Two electrons in BH₄⁷⁺, with neighbouring nuclei 0.8 bohr apart

Nuclei of charges 5, 1, 1, 1 and 1 are fixed with the last four 0.8 bohr from the first, in tetrahedral directions. In atomic units and in the continuum, an electron has h = −∇²/2 − Σ Zₖ/rₖ. Bound the lowest level E of H = h₁ + h₂ + 1/r₁₂.

Final and intermediate bounds are rounded outwards (lower ones down, upper ones up). Gaps come from the printed bounds.

1. The united atom. Sharing the kinetic energy and the repulsion as 5/9, 1/9, 1/9, 1/9, 1/9 makes H an average of ions of charge 9. Their bare ground state has ⟨r₁₂⟩ = 35/144, so Bazley's projection gives E ≥ −81 + min(144/35, 243/8) = −2691/35 ≥ −76.89.

2. The two lowest levels e₁ and e₂ of h. With K = (κ² − ∇²)/2, each 1/rₖ is K/κ on e^(−κrₖ) and at most K/(2κ) on its K-orthogonal complement (Coulomb Sturmians). In K's inner product their normalized overlap is S = (1 + κd)e^(−κd) at distance d. So h's nth level is at least −κ²/2 if Σ Zₖ + λₙ ≤ 2κ, where λₙ is the nth largest eigenvalue of SₖₗZₗ.
At κ = 7.02, S is at most 0.0241 (d = 0.8) and 0.0011 (d = 0.8√(8/3)), and λ₁ is at most the largest row sum with the weights 1, 0.03, 0.03, 0.03, 0.03:
nucleus 1: 5 + 0.12·0.0241 ≤ 5.003
nuclei 2, 3, 4 and 5: 1 + (5·0.0241 + 0.09·0.0011)/0.03 ≤ 5.020
As 9 + 5.020 ≤ 2·7.02, e₁ ≥ −7.02²/2 ≥ −24.65.
At κ = 5.02, S, rounded up by less than 0.001, is 0.091 and 0.011, and by interlacing λ₂ is at most the largest absolute row sum after removing nucleus 1:
nuclei 2, 3, 4 and 5: 1 + 3·0.011 = 1.033
As 9 + 1.033 ≤ 2·5.02, e₂ ≥ −12.61. Without repulsion, E ≥ −2·24.65 = −49.3.

3. Projecting on the unknown orbital. With Δ = e₂ − e₁, the dipole sum rule limits each coordinate's variance in h's ground state to 1/(2Δ), so ⟨r₁₂⟩ ≤ √(3/Δ) for two electrons in it. Bazley's bound 2e₁ + min(√(Δ/3), Δ) rises with both levels, so their lower bounds may stand in.
E ≥ −2·24.65 + min(√(12.04/3), 12.04) ≥ −47.30.

4. A trial state. Put both electrons in e^(−s) at nucleus 1, with s = 4.7r. Its kinetic energy is (1/2)·4.7², its self-repulsion is (5/8)·4.7, and its potential is 4.7·v(s), with v = 1/s − (1/s + 1)e^(−2s).
Charge 5 at the centre: v = 1.
Charge 4 at distance 0.8: s = 3.76 and v ≥ 0.26527.
So E ≤ 4.7² − 9.4·(5 + 4·0.26527) + (5/8)·4.7 ≤ −31.94.

Result: −47.30 ≤ E ≤ −31.94. Relative to the trial state's total binding, 31.94, the gaps are 141% (united atom), 54.4% (no repulsion) and 48.1% (sum rule). A Gaussian basis gives e₁ ≈ −17.50 and e₂ ≈ −7.52 (uncertified), with which step 3 would give −33.18.

Second case. Nuclei of charges 5, 1, 1, 1 and 1 are fixed with the last four 1.1 bohr from the first, in tetrahedral directions.

1. The united atom. As in the last case.

2. The two lowest levels e₁ and e₂ of h.
At κ = 7.01, S is at most 0.0040 (d = 1.1) and 0.0001 (d = 1.1√(8/3)), and λ₁ is at most the largest row sum with the weights 1, 0.01, 0.01, 0.01, 0.01:
nucleus 1: 5 + 0.04·0.0040 ≤ 5.001
nuclei 2, 3, 4 and 5: 1 + (5·0.0040 + 0.03·0.0001)/0.01 ≤ 3.001
As 9 + 5.001 ≤ 2·7.01, e₁ ≥ −7.01²/2 ≥ −24.58.
At κ = 5.01, S, rounded up by less than 0.001, is 0.027 and 0.002, and by interlacing λ₂ is at most the largest absolute row sum after removing nucleus 1:
nuclei 2, 3, 4 and 5: 1 + 3·0.002 = 1.006
As 9 + 1.006 ≤ 2·5.01, e₂ ≥ −12.56. Without repulsion, E ≥ −2·24.58 = −49.16.

3. Projecting on the unknown orbital.
E ≥ −2·24.58 + min(√(12.02/3), 12.02) ≥ −47.16.

4. A trial state. Put both electrons in e^(−s) at nucleus 1, with s = 4.7r. Its kinetic energy is (1/2)·4.7², its self-repulsion is (5/8)·4.7, and its potential is 4.7·v(s), with v = 1/s − (1/s + 1)e^(−2s).
Charge 5 at the centre: v = 1.
Charge 4 at distance 1.1: s = 5.17 and v ≥ 0.19338.
So E ≤ 4.7² − 9.4·(5 + 4·0.19338) + (5/8)·4.7 ≤ −29.24.

Result: −47.16 ≤ E ≤ −29.24. Relative to the trial state's total binding, 29.24, the gaps are 163% (united atom), 68.1% (no repulsion) and 61.3% (sum rule). A Gaussian basis gives e₁ ≈ −16.14 and e₂ ≈ −6.62 (uncertified), with which step 3 would give −30.50.

Third case. Nuclei of charges 5, 1, 1, 1 and 1 are fixed with the last four 1.4 bohr from the first, in tetrahedral directions.

1. The united atom. As in the last case.

2. The two lowest levels e₁ and e₂ of h.
At κ = 7.01, S is at most 0.0006 (d = 1.4) and 0.0001 (d = 1.4√(8/3)), and λ₁ is at most the largest row sum with the weights 1, 0.01, 0.01, 0.01, 0.01:
nucleus 1: 5 + 0.04·0.0006 ≤ 5.001
nuclei 2, 3, 4 and 5: 1 + (5·0.0006 + 0.03·0.0001)/0.01 ≤ 1.301
As 9 + 5.001 ≤ 2·7.01, e₁ ≥ −7.01²/2 ≥ −24.58.
At κ = 5.01, S, rounded up by less than 0.001, is 0.008 and 0.001, and by interlacing λ₂ is at most the largest absolute row sum after removing nucleus 1:
nuclei 2, 3, 4 and 5: 1 + 3·0.001 = 1.003
As 9 + 1.003 ≤ 2·5.01, e₂ ≥ −12.56. Without repulsion, E ≥ −2·24.58 = −49.16.

3. Projecting on the unknown orbital. As in the last case.

4. A trial state. Put both electrons in e^(−s) at nucleus 1, with s = 4.7r. Its kinetic energy is (1/2)·4.7², its self-repulsion is (5/8)·4.7, and its potential is 4.7·v(s), with v = 1/s − (1/s + 1)e^(−2s).
Charge 5 at the centre: v = 1.
Charge 4 at distance 1.4: s = 6.58 and v ≥ 0.15197.
So E ≤ 4.7² − 9.4·(5 + 4·0.15197) + (5/8)·4.7 ≤ −27.68.

Result: −47.16 ≤ E ≤ −27.68. Relative to the trial state's total binding, 27.68, the gaps are 178% (united atom), 77.6% (no repulsion) and 70.4% (sum rule). A Gaussian basis gives e₁ ≈ −15.36 and e₂ ≈ −5.96 (uncertified), with which step 3 would give −28.95.